LiHe⁴⁺ at a bond length of 0.4: finding a lower bound with a short, complete proof

An electron moves around two fixed nuclei on the z axis: A, of charge 3, at z = −0.2, and B, of charge 2, at z = 0.2. Its distances are a from A and b from B. E is the ground-state energy. In atomic units, without the constant Coulomb energy between A and B,
  H = −∇²/2 + V, with V = −3/a − 2/b.
A large variational calculation gives a computed E, which guides the searches but is not used in the proofs. The task is to prove a lower bound without a basis set, and to find an upper bound.

Use the prolate spheroidal coordinates λ = 5(a + b)/2 and μ = 5(a − b)/2, and let p = λ² − μ², so that λ ≥ 1, −1 ≤ μ ≤ 1 and V = 5μ/p − 25λ/p. The lowest state is unique and has no nodes, so it is a function of λ and μ. With Δ = ∇²,
  |∇λ|² = 25(λ² − 1)/p, |∇μ|² = 25(1 − μ²)/p, ∇λ·∇μ = 0, Δλ = 50λ/p, Δμ = −50μ/p.

The local energy of φ = exp(−S) is
  W = Hφ/φ = V + ΔS/2 − |∇S|²/2.
For any state ψ of this form, integration by parts gives ⟨ψ|H − W|ψ⟩ = ∫|∇ψ − ψ∇φ/φ|²/2 ≥ 0, so E ≥ inf W (Barta's inequality). Here S must be finite inside the region. It may have cusps, but no kink across a surface, which would add a delta function to W. To be checked by hand, the proof must be short, so allow at most 15 terms in the numerator of W minus a constant, as one fraction in λ and μ. Limits are for ε → 0⁺. Proved bounds are rounded outwards, the window comes from the printed bounds, and its percentage is rounded up.

A beam search adds simple terms to S one at a time, within that limit, with constants sized from the variational calculation. At each step it keeps up to three forms of S, judged by their gap to the computed E and the length of the numerator, and in all it tries about 90. The steps below retrace the winning form, and show in hindsight that all but the last fall short of the final bound. Each new term is compared with others that are picked afterwards, from those that do clearly worse, or from the best few of those that are too long for the search.

Start with S = αλ + βμ, for which
  W = −25α²(λ² − 1)/(2p) − 25β²(1 − μ²)/(2p) + 25(α − 1)λ/p + 5(1 − 5β)μ/p.
A search over simple configurations finds a few that bound inf W from above.
  At λ = 1 + ε, μ = −1 (at A), εW tends to C₁ = 25α/2 + 25β/2 − 15, which must not be negative.
  At λ = 2, μ = 1 (on the axis, 0.20 from B), W is W₁ = −25α²/2 + 50α/3 − 25β/3 − 15.
So inf W ≤ W₁ + 2C₁/3 = −25α²/2 + 25α − 25 = −25/2 − 25(α − 1)²/2. Whatever the coefficients, that is at most −12.5.

Some candidates for a term γf, with all the coefficients optimized (computed):
  f | terms in the numerator | best γ | inf W
  μ/(5 + λ) | 17 | no gain (meaning under about 1% of what is left to gain)
  μ²/λ | 13 | −0.20 | −10.5
  ln(5 + λ² − μ²) | 22 | 0.59 | −10.6
  ln(λ) | 7 | no gain
  μ² | 7 | −0.12 | −9.5
  μ⁴/λ² | 15 | −0.16 | −11.2
  μ⁶ | 11 | −0.038 | −10.8
  ln(3 + λ²) | 13 | no gain
The winning form has f = μ², for which Δf = 50(1 − 3μ²)/p, so that S = αλ + βμ + γμ² and
  W = 25γ(1 − μ²)/p − 25α²(λ² − 1)/(2p) + 25(α − 1)λ/p + 5(1 − 5β)μ/p − 50γμ²/p − 25(1 − μ²)(β + 2γμ)²/(2p).
A search over simple configurations finds a few that bound inf W from above.
  At λ = 2, μ = −2/3 (0.27 from A), W is W₁ = −675α²/64 − 125β²/64 + 125βγ/24 − 125γ²/36 + 225α/16 + 75β/16 − 75γ/32 − 15.
  At λ = 1.5, μ = −0.5 (0.20 from A), W is W₂ = −125α²/16 − 75β²/16 + 75βγ/8 − 75γ²/16 + 75α/4 + 25β/4 + 25γ/8 − 20.
  At λ = 2, μ = 0.75 (0.25 from B), W is W₃ = −120α²/11 − 35β²/22 − 105βγ/22 − 315γ²/88 + 160α/11 − 60β/11 − 5γ − 148/11.
So inf W ≤ W₁/3 + W₂/3 + W₃/3 = −20605α²/2112 − 5795β²/2112 + 1295βγ/396 − 18595γ²/4752 + 8335α/528 + 965β/528 − 45γ/32 − 533/33, which is concave. Whatever the coefficients, that is at most −9.45.

Some candidates for a term δf, with all the coefficients optimized (computed):
  f | terms in the numerator | best δ | inf W
  ln(10 + λ²) | 19 | 0.24 | −9.36
  μ⁶ | 13 | −0.0015 | −9.53
  ln(λ) | 9 | −0.058 | −9.37
  μ⁴ | 10 | no gain
  λμ | 11 | no gain
Another candidate within the limit, ln(1 + λ), does better at this step. But the winning form has f = ln(λ), for which Δf = 25(1/λ² + 1)/p, so that S = αλ + βμ + γμ² + δ ln(λ) and
  W = −25δ(λ² − 1)/(2λ²p) + 25γ(1 − μ²)/p + 25δ/p + 25(α − 1)λ/p + 5(1 − 5β)μ/p − 50γμ²/p − 25(δ/λ + α)²(λ² − 1)/(2p) − 25(1 − μ²)(β + 2γμ)²/(2p).
A search over simple configurations finds a few that bound inf W from above.
  At λ = 1, μ = −0.5 (between A and B, 0.10 from A), W is W₁ = −25β²/2 + 25βγ − 25γ²/2 + 100α/3 + 50β/3 + 25γ/3 + 100δ/3 − 110/3.
  At λ = 1/ε + 1, μ = −0.5 (far away, on the side of A), W tends to W₂ = −25α²/2.
  At λ = 2, μ = −0.5 (0.30 from A), W is W₃ = −10α² − 10αδ − 5β²/2 + 5βγ − 5γ²/2 − 5δ²/2 + 40α/3 + 10β/3 + 5γ/3 + 25δ/6 − 14.
  At λ = 2, μ = 1 (on the axis, 0.20 from B), W is W₄ = −25α²/2 − 25αδ/2 − 25δ²/8 + 50α/3 − 25β/3 − 50γ/3 + 125δ/24 − 15.
So inf W ≤ W₁/10 + W₂/20 + 5W₃/8 + 9W₄/40 = −155α²/16 − 145αδ/16 − 45β²/16 + 45βγ/8 − 45γ²/16 − 145δ²/64 + 185α/12 + 15β/8 − 15γ/8 + 455δ/64 − 379/24, which is concave. Whatever the coefficients, that is at most −9.32.

Some candidates for a term ηf, with all the coefficients optimized (computed):
  f | terms in the numerator | best η | inf W
  λ/(5 + λ) | 29 | −0.34 | −9.338
  μ⁶ | 15 | −0.0016 | −9.365
  μ³ | 11 | −0.010 | −9.278
  1/λ | 11 | −0.039 | −9.336
The winning form has f = μ³, for which Δf = 150(μ − 2μ³)/p, so that S = αλ + βμ + γμ² + δ ln(λ) + ημ³.
The optimum has α ≈ 0.834, β ≈ 0.224, γ ≈ −0.118, δ ≈ −0.0602 and η ≈ −0.0100. To leave room to round the coefficients, aim for E ≥ −9.29.

Round the coefficients to fractions one at a time, optimizing the rest again. Repeat with larger denominators, and keep the shortest proof found. With S = 0.835λ + 0.224μ − 0.118μ² − 0.06 ln(λ) − 0.01μ³,
  p(V + 9.29) = 9.29λ² − 25λ + 5μ − 9.29μ²
  pΔS/2 = −0.75/λ² − 0.75 + 20.875λ − 2.95 − 6.35μ + 8.85μ² + 1.5μ³
  p|∇S|²/2 = 12.5(0.835 − 0.06/λ)²(λ² − 1) + 12.5(1 − μ²)(0.224 − 0.236μ − 0.03μ²)²
The variables separate, as p(W + 9.29) = F + G with
  F = −0.705/λ² − 1.2525/λ + 7.9203125 − 2.8725λ + 0.5746875λ²
  G = −2.95 − 1.35μ − 0.44μ² + 1.5μ³ − 12.5(1 − μ²)(0.224 − 0.236μ − 0.03μ²)²
Numerically, F is lowest near λ = 1.00, at 3.665, and G near μ = 0.54, at −3.639. As p > 0, it is enough to prove F ≥ 3.65 and G ≥ −3.65.
Clearing the denominators of F,
  N = 3200λ²(F − 3.65) = −2256 − 4008λ + 13665λ² − 9192λ³ + 1839λ⁴
Put λ = 1 + w, with w ≥ 0. Then
  N = 48 + 3102w − 2877w² − 1836w³ + 1839w⁴
Rounding each coefficient down gives N ≥ 2Q, where
  Q = 24 + 1550w − 1440w² − 920w³ + 915w⁴
    Its terms come closest to cancelling near w = 1.2, so try simple squares, including some that are small there, and choose among them by linear programming:
    = w(305 + 52w)(5 − 4w)²/5 + 740w²(1 − w)² + 24 + 25w + 43w⁴/5
Clearing the denominators of G,
  M = 20000(3.65 + G) = 1456 − 568μ − 6820μ² + 28μ³ + 10339μ⁴ + 3540μ⁵ + 225μ⁶
Put μ = 1 − 2v, with 0 ≤ v ≤ 1. Then
  M = 8200 − 92564v + 376292v² − 650272v³ + 502624v⁴ − 156480v⁵ + 14400v⁶
    Its terms come closest to cancelling near v = 0.84, so try simple squares, including some that are small there, and choose among them by linear programming:
    = 10(1 − v)(4 − 21v + 20v²)²(44 + 3v) + 72(4 − 21v + 20v²)² + 1200v³(2 − 3v²)² + v³(1 − v)²(5983 + 5000v) + 2v(1 − v)²(1 − v²)(6 + 102v + 5401v²) + 8 + v³ + 341v⁵ + 2v⁷
In the final forms, every term is a product of squares and of factors that are nonnegative in the allowed ranges, so W ≥ −9.29 everywhere, and E ≥ −9.29.

For an upper bound, try ψ = P exp(−S), with S = αλ and P a polynomial. With the parameters optimized (computed), a constant polynomial gives −9.0350.
For one more term in it, 10 candidates are tried. The best, and a few of those that do clearly worse, would give:
  λμ²: −9.0644
  μ: −9.1697
  λ³: −9.0362
Keep μ.
The other nine are tried for the next term, and are listed in the same way:
  μ²: −9.2169
  λ³: −9.1707
  λ²: −9.1709
Keep μ².

Take S = 13λ/16 and P = 13 − 3μ + 2μ². By the variational principle E ≤ ⟨WP² + |∇P|²/2⟩/⟨P²⟩, where ⟨X⟩ is the mean of X with weight exp(−2S). Here
  W = V + ΔS/2 − |∇S|²/2 = 5(845 − 480λ + 512μ − 845λ²)/(512p)
  P² = 169 − 78μ + 61μ² − 12μ³ + 4μ⁴
  |∇P|²/2 = 25(9 − 24μ + 7μ² + 24μ³ − 16μ⁴)/(2p)
The volume element is proportional to λ² − μ², with μ from −1 to 1 and λ from 1 to ∞. Every integrand is then a polynomial times exp(−kλ), and the integrals Aₙ of λⁿ exp(−kλ) obey Aₙ = A₀ + nAₙ₋₁/k.
With the exact means, ⟨P²⟩ ≈ 187.976 and ⟨WP² + |∇P|²/2⟩ ≈ −1732.47, which proves E ≤ −9.2164.

Together, −9.29 ≤ E ≤ −9.2164, a window of 0.0736. The continuum starts at 0, so the state is bound, and the window is at most 0.80% of its binding energy.